Casimir bounds for a Heisenberg magnet on a graph of seven sites and ten bonds

Site i has spin sᵢ and spin vector Sᵢ (ħ = 1). Enclose the lowest eigenvalue E₀ of
  (a) H = 2S₁·S₂ + 2S₁·S₃ + 2S₂·S₃ + S₂·S₄ + 2S₂·S₅ + 2S₃·S₄ + 2S₃·S₆ + S₄·S₅ + 2S₅·S₆ + 2S₅·S₇, with all spins 1/2
  (b) H = 2S₁·S₂ + S₁·S₃ + 2S₂·S₃ + S₂·S₄ + 4S₂·S₅ + S₃·S₄ + 2S₃·S₆ + S₄·S₅ + 2S₅·S₆ + 2S₅·S₇, with all spins 1/2

Bounds are rounded outwards (lower ones down, upper ones up). Percentages come from the rounded numbers as printed.

(a) Giving each term its own lowest eigenvalue, E₀ ≥ −27/2. Larger blocks can do better, and the addition of angular momenta solves some of them.

If the spins of two groups of sites add up to p ≥ q, the scalar product of their spin vectors is at least −q(p + 1). Allowing stars (a site with some of its neighbours), write H as the sum of the left sides in
  S₁·S₂ ≥ −(1/2)·(3/2) = −3/4
  S₂·(S₁ + S₄) ≥ −(1/2)·2 = −1
  2S₃·(S₁ + S₂ + S₄ + S₆) ≥ −2·(1/2)·3 = −3
  S₅·(S₂ + S₆ + S₇) ≥ −(1/2)·(5/2) = −5/4
  S₅·(S₂ + S₄ + S₆ + S₇) ≥ −(1/2)·3 = −3/2
The shared terms add up: 1 + 1 = 2 for S₁·S₂, S₂·S₅, S₅·S₆, S₅·S₇. So E₀ ≥ −15/2 = −7.5.

Over all pairs of a group with total spin S, Σ Sᵢ·Sⱼ = [S(S+1) − Σ sᵢ(sᵢ+1)]/2. Allowing fully connected groups, write H as the sum of the left sides in
  2S₃·(S₄ + S₆) ≥ −2·(1/2)·2 = −2
  S₅·(S₆ + S₇) ≥ −1
  S₅·(S₂ + S₆ + S₇) ≥ −5/4
  2[S₁·S₂ + S₁·S₃ + S₂·S₃] ≥ 2(3/4 − 3·(3/4))/2 = −3/2
  S₂·S₄ + S₂·S₅ + S₄·S₅ ≥ (3/4 − 3·(3/4))/2 = −3/4
Here 1 + 1 = 2 for S₅·S₆, S₅·S₇, S₂·S₅. So E₀ ≥ −13/2 = −6.5. Allowing bipartite blocks (two groups with every bond between them) gains nothing.

For an upper bound, take 3a + 3b − c − d, where a = (1,2)(3,4)(5,6), b = (1,2)(3,6)(5,7), c = (1,2)(3,7)(4,6), d = (1,7)(2,5)(3,4) are products of singlets (↑↓ − ↓↑)/√2, with the free spin up. Between two of them, Sᵢ·Sⱼ is −3/4 or 3/4 times the overlap if their bonds link i to j in an odd or even number of steps, and otherwise 0. So
  ⟨a|H|a⟩ = (3/4)(−2 − 2 − 2) = −9/2
  ⟨a|b⟩ = 1/4, ⟨a|H|b⟩ = (3/16)(−2 − 2 − 2 − 1 − 2 − 2) = −33/16
  ⟨a|c⟩ = 1/4, ⟨a|H|c⟩ = (3/16)(−2 − 2 + 2 + 1 − 2 + 2) = −3/16
  ⟨a|d⟩ = −1/4, ⟨a|H|d⟩ = (−3/16)(−2 − 2 − 2 − 2 − 2) = 15/8
  ⟨b|H|b⟩ = (3/4)(−2 − 2 − 2) = −9/2
  ⟨b|c⟩ = 1/4, ⟨b|H|c⟩ = (3/16)(−2 + 2 − 2 + 1 − 2 − 2) = −15/16
  ⟨b|d⟩ = −1/4, ⟨b|H|d⟩ = (−3/16)(−2 − 2 − 2 − 2 − 2) = 15/8
  ⟨c|H|c⟩ = (3/4)(−2) = −3/2
  ⟨c|d⟩ = 1/8, ⟨c|H|d⟩ = (3/32)(−2 + 2 − 2 + 1 − 2 − 2 + 2 − 1 + 2 − 2) = −3/8
  ⟨d|H|d⟩ = (3/4)(−2 − 2) = −3
and ⟨H⟩ = [9·(−9/2) + 18·(−33/16) − 6·(−3/16) − 6·(15/8) + 9·(−9/2) − 6·(−15/16) − 6·(15/8) − 3/2 + 2·(−3/8) − 3]/[9 + 18·(1/4) − 6·(1/4) − 6·(−1/4) + 9 − 6·(1/4) − 6·(−1/4) + 1 + 2·(1/8) + 1] = −371/66 ≤ −5.6212.

Hence −6.5 ≤ E₀ ≤ −5.6212, a gap of 16% of the trial energy's depth below the spectrum's mean (at 0). Numerically (uncertified) E₀ ≈ −5.7531, so the lower bound has 85% of the slack.

(b) Term by term, E₀ ≥ −27/2.

Allowing stars, write H as the sum of the left sides in
  S₃·S₆ ≥ −3/4
  S₂·(S₁ + S₅) ≥ −1
  S₂·(S₁ + S₃ + S₄ + S₅) ≥ −3/2
  S₃·(S₁ + S₂ + S₄ + S₆) ≥ −3/2
  S₅·(S₂ + S₆ + S₇) ≥ −5/4
  S₅·(S₂ + S₄ + S₆ + S₇) ≥ −3/2
Here 1 + 1 = 2 for S₃·S₆, S₁·S₂, S₂·S₃, S₅·S₆, S₅·S₇; 1 + 1 + 1 + 1 = 4 for S₂·S₅. So E₀ ≥ −15/2 = −7.5.

Allowing fully connected groups, write H as the sum of the left sides in
  S₃·S₆ ≥ −3/4
  S₂·(S₁ + S₅) ≥ −1
  S₃·(S₂ + S₄ + S₆) ≥ −5/4
  2S₅·(S₂ + S₆ + S₇) ≥ −2·(1/2)·(5/2) = −5/2
  S₁·S₂ + S₁·S₃ + S₂·S₃ ≥ −3/4
  S₂·S₄ + S₂·S₅ + S₄·S₅ ≥ −3/4
Here 1 + 1 = 2 for S₃·S₆, S₁·S₂, S₂·S₃; 1 + 2 + 1 = 4 for S₂·S₅. So E₀ ≥ −7. Allowing bipartite blocks gains nothing.

For an upper bound, take 3a − 3b − 2c, where a = (1,2)(3,6)(5,7), b = (1,7)(2,5)(3,6), c = (1,7)(2,3)(5,6). So
  ⟨a|H|a⟩ = (3/4)(−2 − 2 − 2) = −9/2
  ⟨a|b⟩ = −1/2, ⟨a|H|b⟩ = (−3/8)(−2 − 4 − 2 − 2) = 15/4
  ⟨a|c⟩ = −1/4, ⟨a|H|c⟩ = (−3/16)(−2 + 1 − 2 − 4 − 2 − 2 − 2) = 39/16
  ⟨b|H|b⟩ = (3/4)(−4 − 2) = −9/2
  ⟨b|c⟩ = 1/2, ⟨b|H|c⟩ = (3/8)(−2 − 4 − 2 − 2) = −15/4
  ⟨c|H|c⟩ = (3/4)(−2 − 2) = −3
and ⟨H⟩ = [9·(−9/2) − 18·(15/4) − 12·(39/16) + 9·(−9/2) + 12·(−15/4) + 4·(−3)]/[9 − 18·(−1/2) − 12·(−1/4) + 9 + 12·(1/2) + 4] = −939/160 ≤ −5.8687.

Hence −7 ≤ E₀ ≤ −5.8687, a gap of 19% of the trial energy's depth below the spectrum's mean (at 0). Numerically E₀ ≈ −6.0666, so the lower bound has 83% of the slack.